Eight pairs in 24 random-matrix levels, with constant pairing

A grain has 24 twofold levels at ε₁, …, ε₂₄ = 0, 0.8, 1.6, 2.8, 4.1, 4.4, 5.7, 6.2, 7.1, 7.8, 8.2, 9.9, 10.5, 11.9, 13.2, 13.9, 15.1, 16.3, 17.6, 18.1, 20.3, 20.9, 22.2, 23. With b_i† creating a pair in level i and n_i = b_i†b_i = 0 or 1, H = Σ 2ε_i n_i − Σ G_ij b_i†b_j, where G_ij = 0.3 for all i and j. Bound the lowest energy E of 16 electrons that are all paired (735,471 states).

Bounds are rounded outwards (lower ones down, upper ones up). Gaps come from the printed numbers.

The best single filling of eight levels gives E ≤ 51.2 − 2.4 = 48.8. Second-order perturbation theory lowers that by 0.3²/1.8 + 0.3²/2.8 + 0.3²/3.2 + 0.3²/4 + … (128 terms) ≈ 0.760, to 48.040, which the bounds below show to be over E. ⟨H⟩ is linear in the positive matrix P_ij = ⟨b_i†b_j⟩ of trace 8, and a single pair's energies are ≥ −0.67, 1.17, 2.84, 5.21, …, so E ≥ 8·(−0.67) = −5.36. Yang's cap of 8·17/24 = 17/3 on P's eigenvalues gives E ≥ (17/3)·(−0.67) + (7/3)·1.17 ≥ −1.07.

Projected BCS gives E ≤ 47.219, a gain of 1.581 on the single filling, and gaps are shares of that. Minimizing ⟨H⟩ under more and more conditions that every state obeys (⪰ 0 marks a Gram matrix) gives lower bounds:
(1) P ⪰ 0, ⟨n_i⟩ ≤ 1 and Σ⟨n_i⟩ = 8 (300 moments, 0.1 s): E ≥ 23.476, gap 1502%. This optimum has |P(1,2)| = 1.00, above √((1 − ⟨n₁⟩)(1 − ⟨n₂⟩)) = √((1 − 1.00)(1 − 1.00)), which (2) forbids.
(2) Holes, ⟨b_i b_j†⟩ ⪰ 0 (300 moments, 0.1 s): E ≥ 46.416, gap 51%.
(3) Positive density matrices for all 276 sets of two levels (576 moments, 1 s): E ≥ 46.416, no gain to these digits.
(4) ⟨n_i n_j⟩ ⪰ 0 and Σ_j ⟨n_i n_j⟩ = 8⟨n_i⟩ (576 moments, 1 s): E ≥ 46.977, gap 15%.
(5) The 48 matrices ⟨m b_i†b_j + (1 − m) b_j b_i†⟩ ⪰ 0, with m = n_k or 1 − n_k and i, j ≠ k (576 moments, 2 s): E ≥ 46.977, no gain to these digits.
At (5), dropping (2) gives 46.963, (3) gives 46.439 and (4) gives 46.736.

Some of the moments at some of these optima (uncertified), beside the trial states':
optimum | (1) | (2) | (4) | projected BCS
⟨n₁⟩ | 1.00 | 0.98 | 0.99 | 0.99
⟨n₅⟩ | 1.00 | 0.88 | 0.95 | 0.96
⟨n₆⟩ | 1.00 | 0.85 | 0.94 | 0.95
⟨n₇⟩ | 0.71 | 0.60 | 0.86 | 0.88
⟨n₈⟩ | 0.45 | 0.56 | 0.77 | 0.81
⟨n₉⟩ | 0.24 | 0.45 | 0.23 | 0.19
⟨n₁₀⟩ | 0.16 | 0.33 | 0.11 | 0.10
⟨n₁₁⟩ | 0.13 | 0.23 | 0.08 | 0.07
⟨n₁₂⟩ | 0.07 | 0.07 | 0.03 | 0.03
⟨n₂₄⟩ | 0.01 | 0.003 | 0.002 | 0.002
P(8,1) | 0.67 | 0.09 | 0.04 | 0.04
P(8,7) | 0.56 | 0.41 | 0.15 | 0.14
P(8,9) | 0.32 | 0.48 | 0.33 | 0.25
P(8,10) | 0.27 | 0.41 | 0.21 | 0.19
P(8,24) | 0.06 | 0.04 | 0.02 | 0.03
P's top eigenvalue | 8.00 | 2.81 | 1.70 | 1.61

So E is 46.977 to 47.219, with the lower bound from step (4), whose own certificate isn't printed. Other sectors are bounded by separate runs of step (5) and of the trial states. With levels 8 and 9 blocked by single electrons (energy 6.2 + 7.1) and seven pairs in the rest, the total is 49.200 to 49.252. Breaking that pair changes the energy by 1.981 to 2.275, against 0.9 without interaction. With levels 7 and 9 blocked by single electrons (energy 5.7 + 7.1) and seven pairs in the rest, the total is 49.642 to 49.712. Breaking that pair changes the energy by 2.423 to 2.735, against 1.4 without interaction.